Bounding an observable with 2-RDM conditions: 6 electrons in 7 orbitals of the cation [C+]#CO

The cation C₂HO⁺ (SMILES [C+]#CO, with its heavy atoms numbered from the left). Bond lengths in Å: C1–C2 1.24. We keep 6 electrons in 7 localized RHF/6-31G* orbitals, and freeze the other 14. Filled in the mean field: 1 = σ(C1–C2), 2 = sp(C1), 3 = π(C1–C2). Empty: 4 = p(C1), 5 = π*(C1–C2), 6 = σ*(C1–C2), 7 = outer sp(C1). Outer orbitals lie beyond the valence shells.

H = Σ h_pq E_pq + ½ Σ (pq|rs)(E_pq E_rs − δ_qr E_ps), where E_pq = a_p†a_q + b_p†b_q, and a and b annihilate up and down electrons. Our bounds are for this finite model, defined by these rounded integrals, with h_pq = h_qp, (pq|rs) = (qp|rs) = (rs|pq) and all others zero. Repulsion integrals under 12 were replaced by their mean field. All energies are in millihartree.
h11 = −4094, h22 = −3083, h33 = −3141, h44 = −3051, h55 = −2773, h66 = −2567, h77 = −1798, h12 = −113, h16 = −120, h17 = 53, h23 = 1, h26 = −127, h27 = 429, h35 = −144, h46 = −18, h47 = −5, h56 = −4, h57 = 1, h67 = −127
(11|11) = 800, (11|22) = 436, (11|33) = 575, (11|44) = 518, (11|55) = 532, (11|66) = 703, (11|77) = 371, (22|22) = 646, (22|33) = 408, (22|44) = 571, (22|55) = 465, (22|66) = 495, (22|77) = 526, (33|33) = 514, (33|44) = 438, (33|55) = 493, (33|66) = 542, (33|77) = 351, (44|44) = 627, (44|55) = 469, (44|66) = 542, (44|77) = 471, (55|55) = 510, (55|66) = 537, (55|77) = 392, (66|66) = 684, (66|77) = 417, (77|77) = 464
(12|12) = 12, (13|13) = 84, (14|14) = 36, (15|15) = 26, (16|16) = 136, (23|23) = 31, (24|24) = 97, (25|25) = 64, (26|26) = 41, (27|27) = 100, (34|34) = 14, (35|35) = 137, (36|36) = 33, (45|45) = 19, (46|46) = 37, (47|47) = 24, (56|56) = 42, (57|57) = 21, (67|67) = 19
(11|12) = −19, (11|16) = −16, (11|17) = −23, (11|26) = 67, (11|27) = −76, (11|35) = −21, (11|67) = 45, (22|12) = 15, (22|16) = 85, (22|26) = −48, (22|27) = −146, (22|35) = 126, (22|67) = 34, (33|16) = −17, (33|17) = −15, (33|26) = 43, (33|27) = −66, (33|35) = −24, (33|67) = 30, (44|12) = 25, (44|16) = 100, (44|27) = −121, (44|35) = 107, (44|67) = 30, (55|17) = −14, (55|26) = 25, (55|27) = −92, (55|67) = 31, (66|16) = 14, (66|17) = −19, (66|26) = 40, (66|27) = −104, (66|67) = 47, (77|16) = 67, (77|26) = −40, (77|27) = −96, (77|35) = 98, (77|67) = 21
(12|16) = 28, (12|35) = 27, (13|23) = 16, (13|25) = 38, (13|56) = 53, (14|24) = 37, (14|46) = 33, (15|23) = 16, (15|36) = 29, (16|26) = −19, (16|27) = −41, (16|35) = 104, (23|25) = 41, (23|36) = 16, (23|56) = 12, (23|57) = −14, (24|46) = 30, (25|56) = 25, (25|57) = −20, (26|27) = 16, (26|35) = −23, (27|35) = −49, (27|67) = −29, (34|45) = 15, (37|57) = 13

We want two-sided bounds on A = s2, the probability that sp(C1) is singly occupied, in the lowest singlet. Which conditions matter for it? The variational 2-RDM (two-electron reduced density matrix) lower bound, or bootstrap, is a semidefinite program. Its unknowns are the one- and two-body moments (expectation values), and it minimizes ⟨H⟩ under conditions that the true state meets. The moments that it finds, the minimizer, need not be those of any state. They can be taken real, and averaged over spin rotations. We start with the sum rules ⟨N⟩ = 6, ⟨E_pq N⟩ = 6⟨E_pq⟩ and ⟨S²⟩ = 0, and with ⟨O†O⟩ ≥ 0 for every O that removes two electrons (the P condition), adds two (Q) or moves one (G). To bound A, we minimize ⟨A⟩ or ⟨−A⟩ instead, with the ceiling ⟨H⟩ ≤ −13328.56, which is just above the energy of multireference CISD (up to two electrons moved from 2220000, 2022000 or 2200200). We build several such CI states with the help of the exact eigenvector, and pick one with a small error. At each step we try further conditions, going on to larger ones, up to a limit, if none gains much. We shortlist them by their results, and from that list keep the cheapest that narrows the range at least two thirds as much as the best. Tables also give the gain in the energy bound.

For orbital 1, say, α1 = a1†a1, β1 = b1†b1, α1′ = 1 − α1, n1 = E11, m1 = 2 − n1, S1 is its spin, and z1, s1 and d1 project on zero, single and double occupation. A configuration lists the number of electrons in each orbital. We compare with a trial state, here the lowest singlet eigenvector, at −13328.961. Its main configurations, with their weights rounded down, are 2220000 93.3%, 2022000 2.9%, 2200200 1.8%, 1210110 0.53%, 2020200 0.31%, 2110101 0.19%. Numbers are computed in floating point unless they are called proved. Proved bounds are rounded outwards. Unproved energies and gains can be off by 1 in their last digit, as we round them so that they add up. Working uses the printed numbers, an expectation value given without working uses the unrounded moments, and a 0 may be a small number rounded.

The trial state has ⟨A⟩ = 0.0039. Adding λA to H, made Hermitian, would change its energy by λ⟨A⟩ − ½χλ² to second order, with χ = 0.0049 per hartree. So actual states with a small extra energy g can shift ⟨A⟩ by about √(2χg). P, Q and G bound the energy by −13337.078, which is g = 8.518 below the ceiling, and that suggests a range of ±0.0091. Diagonalizing H + λA for all λ shows that actual singlet states within that g shift it by −0.0039 and +0.0354 at most.

Step 1. The range is 0.0000 to 0.0610, a width of 0.0610. We always look at the end that is further from the trial state's value. Here that is the upper end, the minimizer of ⟨−A⟩. We show a few of the moments, rounded, in units of 10⁻⁴. We mostly pick ones that differ a lot from the trial state's, or that A or a test below depends on.
moment | meaning | trial state | minimizer
m2 | holes in sp(C1) | 762 | 1374
n4 | electrons in p(C1) | 629 | 1226
s2 | sp(C1) singly occupied | 39 | 610
m2n4 | holes in sp(C1) times electrons in p(C1) | 1239 | 2035
S2·S4 | spin correlation of sp(C1) and p(C1) | 0 | −279
S3·S6 | spin correlation of π(C1–C2) and σ*(C1–C2) | 14 | 31
E51E63 | electrons from σ(C1–C2) to π*(C1–C2) and from π(C1–C2) to σ*(C1–C2) | 82 | −146
Against the trial state, the minimizer changes the terms of H that move no electrons by +30.30. Among the others, it saves most on moving two electrons from σ(C1–C2) and π(C1–C2) to π*(C1–C2) and σ*(C1–C2) (−5.26), then a pair from σ(C1–C2) to σ*(C1–C2) (−5.20), then a pair from sp(C1) to π*(C1–C2) (−3.83).
With K = n4 + n5 + n6 + n7 electrons excited, ⟨K(K − 1)⟩/⟨K⟩ would be 1 for double excitations alone. It is 1.08 in the trial state and 1.48 in the minimizer, whose excitations come in larger bunches.

In the first two steps we search separately for broken equations ⟨[H, E_pq]⟩ = 0, and may reserve a numbered test for one of them, even if other kinds of test promise more. To find the other numbered tests, we scan thousands of simple inequalities at the minimizer, and pick a few that it breaks, favouring short ones with a large estimated gain.

(1) An eigenstate's energy doesn't change to first order when σ(C1–C2) is rotated into sp(C1), so ⟨[H, E21]⟩ = 0. We write out the commutator's largest terms, with the moments as plain numbers, and add the others last.
⟨[H, E21]⟩ = ⟨−133 m2 − 37 E42² − 104 E62E53 + 576 E21 + 61 E41E42 − 23 E61E53 + 133 m1 + …⟩ = −133(0.1374) − 37(−0.3211) − 104(0.0565) + 576(0.0087) + 61(−0.0717) − 23(−0.1521) + 133(0.018) + 0.14 ≈ −5.6, which is impossible.

(2) An odd number of electrons in p(C1) and outer sp(C1) leaves a net spin. With Y = 2 m2 − n4 − n7 − 1 and T = S4 + S7, Y + 2Tz is odd, so its square is at least 1, and averaging over rotations gives 3Y² + 4T² ≥ 3.
⟨Y²⟩ = ⟨1 + 3 n4 + 3 n7 + 8 z2 + 2 d4 + 2 d7 − 4 m2n4 − 4 m2n7 + 2 n4n7⟩ = 10000 + 3(1226) + 3(87) + 8(382) + 2(466) + 2(36) − 4(2035) − 4(147) + 2(4) = 9279
⟨T²⟩ = ⟨¾ s4 + ¾ s7 + 2 S4·S7⟩ = ¾(294) + ¾(15) + 2(−1) ≈ 230
⟨3Y² + 4T² − 3⟩ = 3(9279) + 4(230) − 30000 = −1243, which is impossible. The trial state gives 883.

(3) The spin of π(C1–C2) can couple to σ*(C1–C2) only while that holds one electron, and S3·S6 is −¾ in a singlet and ¼ in a triplet. So S3·S6 ≤ ¼ s6.
⟨¼ s6 − S3·S6⟩ = ¼(62) − 31 = −15.5, which is impossible. The trial state gives 3.1.

Erdahl's T1 condition is ⟨O†O + OO†⟩ ≥ 0 for any sum O of products of three annihilators. The three-body terms cancel. T2 is like T1, but for products of a creator followed by two annihilators. Three sets in braces give the orbitals for each of O's three factors. Doublet or quartet limits O to that spin. We can ask that a few orbitals have a positive reduced density matrix, with only the electron numbers and spins that the other orbitals can complete. Its higher moments are new unknowns, shared with any other condition on those orbitals. A triangle inequality says that the probabilities of an occupation pattern on three spin orbitals and of its opposite have a nonnegative sum. The Brillouin conditions are ⟨[H, E_pq]⟩ = 0, which holds in any eigenstate.
A condition's cost is its number of Lagrange multipliers: one for an equation or inequality, and r(r + 1)/2 for each spin block with r rows, which makes 3724 for P, Q and G.
To search for good orbitals for a type of condition, we estimate the gains of many choices for the end that we look at, solve with up to three of the most promising, and list the best for that end. Other candidates may just take the orbitals of a numbered test. In all we solve with 15 conditions, and list 10.
condition | cost | energy gain | least ⟨A⟩ | greatest ⟨A⟩ | width
(3) alone | 1 | 0.012 | 0.0000 | 0.0596 | 0.0596
(1) alone | 1 | 0.000 | 0.0000 | 0.0600 | 0.0600
Brillouin conditions | 21 | 0.000 | 0.0000 | 0.0598 | 0.0598
T2 on {2,5}†{3}{2,5} | 46 | 0.417 | 0.0000 | 0.0526 | 0.0526
density matrix of {1,2,6} | 105 | 0.952 | 0.0000 | 0.0495 | 0.0495
(2) for every choice of orbitals | 105 | 0.000 | 0.0000 | 0.0595 | 0.0595
density matrix of {2,4,7} | 105 | 0.014 | 0.0000 | 0.0588 | 0.0588
quartet T1 | 630 | 0.639 | 0.0000 | 0.0565 | 0.0565
doublet T2 on {1,2,5,6}†{2,3,5}{2,3,5} | 666 | 1.028 | 0.0000 | 0.0533 | 0.0533
all triangle inequalities | 728 | 0.082 | 0.0000 | 0.0587 | 0.0587
The Brillouin conditions close 0% of the energy gap, and 2% of the range. We keep T2 on {2,5}†{3}{2,5}.

Step 2. We look at the upper end, the minimizer of ⟨−A⟩.
moment | meaning | trial state | minimizer
d6 | σ*(C1–C2) doubly occupied | 22 | 53
n4 | electrons in p(C1) | 629 | 1129
s2 | sp(C1) singly occupied | 39 | 526
S2·S4 | spin correlation of sp(C1) and p(C1) | 0 | −323
E51E63 | electrons from σ(C1–C2) to π*(C1–C2) and from π(C1–C2) to σ*(C1–C2) | 82 | −187
⟨K(K − 1)⟩/⟨K⟩ is 1.51, against 1.08 in the trial state.

(4) W = S5·S6 − 2 S3·S6 vanishes unless σ*(C1–C2) has an unpaired electron. If only orbital 5 has one too, W ≥ −¾, and if only 3 has, W ≥ −½. If both have, W is −¼ in the quartet and ¼ ± ½√7 in the doublets. So, rounding down, W ≥ −(9/8) s6.
⟨(9/8) s6 + S5·S6 − 2 S3·S6⟩ = (9/8)(60) + (−47) − 2(29) = −37.5, which is impossible. The trial state gives 23.9.

(5) The spin of σ*(C1–C2) can't pair fully with σ(C1–C2) and π*(C1–C2) at once. They have spin j ≤ 1, and its product with a spin ½ is at least −(j + 1)/2. So S6·(S1 + S5) ≥ −s6.
⟨s6 + S1·S6 + S5·S6⟩ = 60 + (−35) + (−47) = −22, which is impossible. The trial state gives 8.7.

T2′ extends T2 by letting each of its two squares add its own single annihilators, on any of the same orbitals, to O. Braces limit O to some orbitals.
We solve with 14 conditions, and list 8.
condition | cost | energy gain | least ⟨A⟩ | greatest ⟨A⟩ | width
Brillouin conditions | 21 | 0.001 | 0.0000 | 0.0518 | 0.0518
(5) for every choice of orbitals | 105 | 0.263 | 0.0000 | 0.0514 | 0.0514
density matrix of {3,5,6} | 105 | 0.121 | 0.0000 | 0.0506 | 0.0506
density matrices of {1,2,6} and {1,5,6} | 210 | 2.259 | 0.0000 | 0.0375 | 0.0375
doublet T1 on {1,4}{1,6}{1,2,4,7} | 210 | 0.783 | 0.0000 | 0.0455 | 0.0455
(4) for every choice of orbitals | 210 | 0.156 | 0.0000 | 0.0511 | 0.0511
T2′ on {1,2,6} | 606 | 1.178 | 0.0000 | 0.0437 | 0.0437
T1 on {1,6}{1,2,3,6}{1,4,5,6} | 673 | 1.584 | 0.0000 | 0.0406 | 0.0406
We keep the density matrices of {1,2,6} and {1,5,6}.

Step 3. We look at the upper end, the minimizer of ⟨−A⟩.
moment | meaning | trial state | minimizer
d7 | outer sp(C1) doubly occupied | 19 | 31
s2 | sp(C1) singly occupied | 39 | 375
m2n5 | holes in sp(C1) times electrons in π*(C1–C2) | 196 | 643
S2·S4 | spin correlation of sp(C1) and p(C1) | 0 | −216
E53 | an electron from π(C1–C2) to π*(C1–C2) | 89 | 107
⟨K(K − 1)⟩/⟨K⟩ is 1.52, against 1.08 in the trial state.

(6) An odd number of electrons in sp(C1) leaves a net spin. With Y = m2 − 1 and T = S2 + 2 S7, Y + 2Tz is odd, so 3Y² + 4T² ≥ 3.
⟨Y²⟩ = ⟨1 − m2 + 2 z2⟩ = 10000 − 1096 + 2(360) = 9624
⟨T²⟩ = ⟨¾ s2 + 3 s7 + 4 S2·S7⟩ = ¾(375) + 3(29) + 4(−24) ≈ 272
⟨3Y² + 4T² − 3⟩ = 3(9624) + 4(272) − 30000 = −40, which is impossible. The trial state gives 13.4.

(7) This tests the amplitude for moving a pair from sp(C1) to p(C1) with the T1 operators u = a3b3a5, v = a2b2a5 and w = a4b4a5, writing (u,v) for ⟨u†v + vu†⟩.
(u,u) = ⟨α3β3α5 + α3′β3′α5′⟩ = ⟨½ n5 + z3 − ½ m3n5⟩ = ½(653) + 237 − ½(1053) = 37
(v,v) = ⟨α2β2α5 + α2′β2′α5′⟩ = ⟨½ n5 + z2 − ½ m2n5⟩ = ½(653) + 360 − ½(643) = 365
(w,w) = ⟨α4β4α5 + α4′β4′α5′⟩ = ⟨1 − n4 − ½ n5 + d4 + ½ n4n5⟩ = 10000 − 978 − ½(653) + 321 + ½(459) = 9246
(u,v) = ⟨a3†b3†b2a2⟩ = ⟨½ E32²⟩ = ½(290) = 145
(u,w) = ⟨a4†b4†b3a3⟩ = ⟨½ E43²⟩ = ½(−603) = −301.5
(v,w) = ⟨a4†b4†b2a2⟩ = ⟨½ E42²⟩ = ½(−3212) = −1606
For O = 11u − 8v − w, (O,O) = 121(37) + 64(365) + 9246 − 176(145) − 22(−301.5) + 16(−1606) = −7500, which is impossible. The trial state gives 6734.

We solve with 20 conditions, and list 10. From a long list like this one we also drop some at random, but never the best of all for that end.
condition | cost | energy gain | least ⟨A⟩ | greatest ⟨A⟩ | width
(7) with any coefficients | 6 | 0.156 | 0.0000 | 0.0370 | 0.0370
density matrix of {2,7} | 15 | 0.000 | 0.0000 | 0.0374 | 0.0374
Brillouin conditions | 21 | 0.032 | 0.0000 | 0.0366 | 0.0366
(6) for every choice of orbitals | 42 | 0.066 | 0.0000 | 0.0375 | 0.0375
T1 on {5}{2,3,4}{2,3,4} | 51 | 0.160 | 0.0000 | 0.0369 | 0.0369
T1 on {1,2,6}{1,2,3,5}{2,3,5,6} | 796 | 0.948 | 0.0000 | 0.0327 | 0.0327
T1 on {1,2,3,5,6} | 875 | 1.215 | 0.0000 | 0.0322 | 0.0322
T1 on {1,2,3}{4,5,6}{2,3,4,5,6} | 1497 | 0.726 | 0.0000 | 0.0326 | 0.0326
T1 on {1,2,3,4,5,6} | 2695 | 1.867 | 0.0000 | 0.0270 | 0.0270
quartet T2 on {2,3,5,6}†{1,2,3,4,5,6}{2,3,4,5,6,7} | 3570 | 1.630 | 0.0002 | 0.0280 | 0.0278
We keep T1 on {1,2,3,4,5,6}.

Step 4. We look at the upper end, the minimizer of ⟨−A⟩.
moment | meaning | trial state | minimizer
d7 | outer sp(C1) doubly occupied | 19 | 37
m2 | holes in sp(C1) | 762 | 996
s2 | sp(C1) singly occupied | 39 | 270
S2·S4 | spin correlation of sp(C1) and p(C1) | 0 | −131
E72E53 | electrons from sp(C1) to outer sp(C1) and from π(C1–C2) to π*(C1–C2) | 872 | 1119
⟨K(K − 1)⟩/⟨K⟩ is 1.27, against 1.08 in the trial state.

(8) The spin of outer sp(C1) can't pair fully with sp(C1) and p(C1) at once. They have spin j ≤ 1. So S7·(S2 + S4) ≥ −s7.
⟨s7 + S2·S7 + S4·S7⟩ = 25 + (−28) + (−6) = −9, which is impossible. The trial state gives 7.4.

(9) W = 2 S2·S7 + S4·S7 vanishes unless outer sp(C1) has an unpaired electron. If only orbital 2 has one too, W ≥ −3/2, and if only 4 has, W ≥ −¾. If both have, W is ¾ in the quartet and −¾ ± ½√3 in the doublets. So, rounding down, W ≥ −(13/8) s7.
⟨(13/8) s7 + 2 S2·S7 + S4·S7⟩ = (13/8)(25) + 2(−28) + (−6) ≈ −21.4, which is impossible. The trial state gives 5.

We solve with 25 conditions, and list 10.
condition | cost | energy gain | least ⟨A⟩ | greatest ⟨A⟩ | width
(9) alone | 1 | 0.004 | 0.0000 | 0.0266 | 0.0266
Brillouin conditions | 21 | 0.006 | 0.0000 | 0.0266 | 0.0266
(8) for every choice of orbitals | 105 | 0.019 | 0.0000 | 0.0268 | 0.0268
(9) for every choice of orbitals | 210 | 0.023 | 0.0000 | 0.0264 | 0.0264
density matrix of {1,2,6,7} | 902 | 0.923 | 0.0004 | 0.0222 | 0.0218
T1 on {1,2,4,5,6,7} | 2695 | 0.578 | 0.0000 | 0.0234 | 0.0234
all of T1 | 6958 | 1.286 | 0.0000 | 0.0193 | 0.0193
T2′ on {1,2,3,5,6} | 10455 | 1.205 | 0.0000 | 0.0200 | 0.0200
quartet T2 | 10878 | 1.734 | 0.0008 | 0.0177 | 0.0169
T2′ on {2,5,6,7}†{1,2,3,5,6}{1,2,3,5,6,7} | 13458 | 1.442 | 0.0007 | 0.0195 | 0.0188
We keep all of T1.

Step 5. We look at the upper end, the minimizer of ⟨−A⟩. The unit is now 10⁻⁵.
moment | meaning | trial state | minimizer
d7 | outer sp(C1) doubly occupied | 194 | 247
m2 | holes in sp(C1) | 7620 | 9271
s2 | sp(C1) singly occupied | 389 | 1931
S2·S4 | spin correlation of sp(C1) and p(C1) | 0 | −868
E72E53 | electrons from sp(C1) to outer sp(C1) and from π(C1–C2) to π*(C1–C2) | 8718 | 10668

(10) W = 5 S2·S7 − 3 S3·S7 vanishes unless outer sp(C1) has an unpaired electron. If only orbital 2 has one too, W ≥ −15/4, and if only 3 has, W ≥ −¾. If both have, W is ½ in the quartet and −4 or 3 in the doublets. So W ≥ −4 s7.
⟨4 s7 + 5 S2·S7 − 3 S3·S7⟩ = 4(331) + 5(−255) − 3(55) = −116, which is impossible. The trial state gives 55.

We solve with 12 conditions, and list 8.
condition | cost | energy gain | least ⟨A⟩ | greatest ⟨A⟩ | width
(10) alone | 1 | 0.000 | 0.0000 | 0.0193 | 0.0193
Brillouin conditions | 21 | 0.001 | 0.0001 | 0.0190 | 0.0189
(10) for every choice of orbitals | 210 | 0.000 | 0.0000 | 0.0193 | 0.0193
density matrices of {1,2,7}, {2,3,7}, {2,5,7} and {2,6,7} | 420 | 0.059 | 0.0001 | 0.0191 | 0.0190
density matrix of {1,2,6,7} | 902 | 0.317 | 0.0006 | 0.0176 | 0.0170
T1 on {1,2,3,4,5,7} | 2695 | 0.000 | 0.0000 | 0.0193 | 0.0193
T2 on {1,2,3,5,6}†{1,3,6}{1,3,5,6} | 3315 | 0.076 | 0.0000 | 0.0190 | 0.0190
T2 on {1,2,3,5,6}†{1,2,3,6}{1,3,5,6} | 7945 | 0.330 | 0.0001 | 0.0172 | 0.0171
We keep the density matrix of {1,2,6,7}.

Step 6. We look at the upper end, the minimizer of ⟨−A⟩. The unit is now 10⁻⁴.
moment | meaning | trial state | minimizer
m2 | holes in sp(C1) | 762 | 907
s2 | sp(C1) singly occupied | 39 | 176
S2·S4 | spin correlation of sp(C1) and p(C1) | 0 | −75
E51E63 | electrons from σ(C1–C2) to π*(C1–C2) and from π(C1–C2) to σ*(C1–C2) | 82 | −32
E72E53 | electrons from sp(C1) to outer sp(C1) and from π(C1–C2) to π*(C1–C2) | 872 | 1049

The stability condition is ⟨[O†, [H, O]]⟩ ≥ 0 for every combination O of the E_pq, which keeps N and S and so can't lower the energy.
We solve with 14 conditions, and list 7.
condition | cost | energy gain | least ⟨A⟩ | greatest ⟨A⟩ | width
Brillouin conditions | 21 | 0.001 | 0.0008 | 0.0173 | 0.0165
T2 on {1,2,3} | 423 | 0.000 | 0.0006 | 0.0176 | 0.0170
density matrix of {1,3,5,6} | 902 | 0.282 | 0.0007 | 0.0160 | 0.0153
stability condition | 1225 | 0.000 | 0.0006 | 0.0176 | 0.0170
quartet T2 on {1,2,3,5,6} | 1275 | 0.328 | 0.0008 | 0.0161 | 0.0153
T1 on {1,2,3,4,5,7} | 2695 | 0.000 | 0.0006 | 0.0176 | 0.0170
T2′ on {1,2,3,5,6} | 10455 | 0.557 | 0.0009 | 0.0145 | 0.0136
We keep T2′ on {1,2,3,5,6}.

For comparison, we add whole conditions to P, Q and G in place of ours.
condition | cost | energy gap | width | width with the Brillouin conditions too
all of T1 | 6958 | 2.385 | 0.0205 | 0.0201
all of T2′ | 74781 | 0.162 | 0.0064 | 0.0061

For the conditions that we kept, the Lagrange multipliers write A and −A as constants plus terms with nonnegative expectation values (sum-of-squares certificates, too long to print). Rounding them and the trial state, checking in exact arithmetic and rounding the result outwards proves 0.0009 ≤ ⟨A⟩ ≤ 0.0146.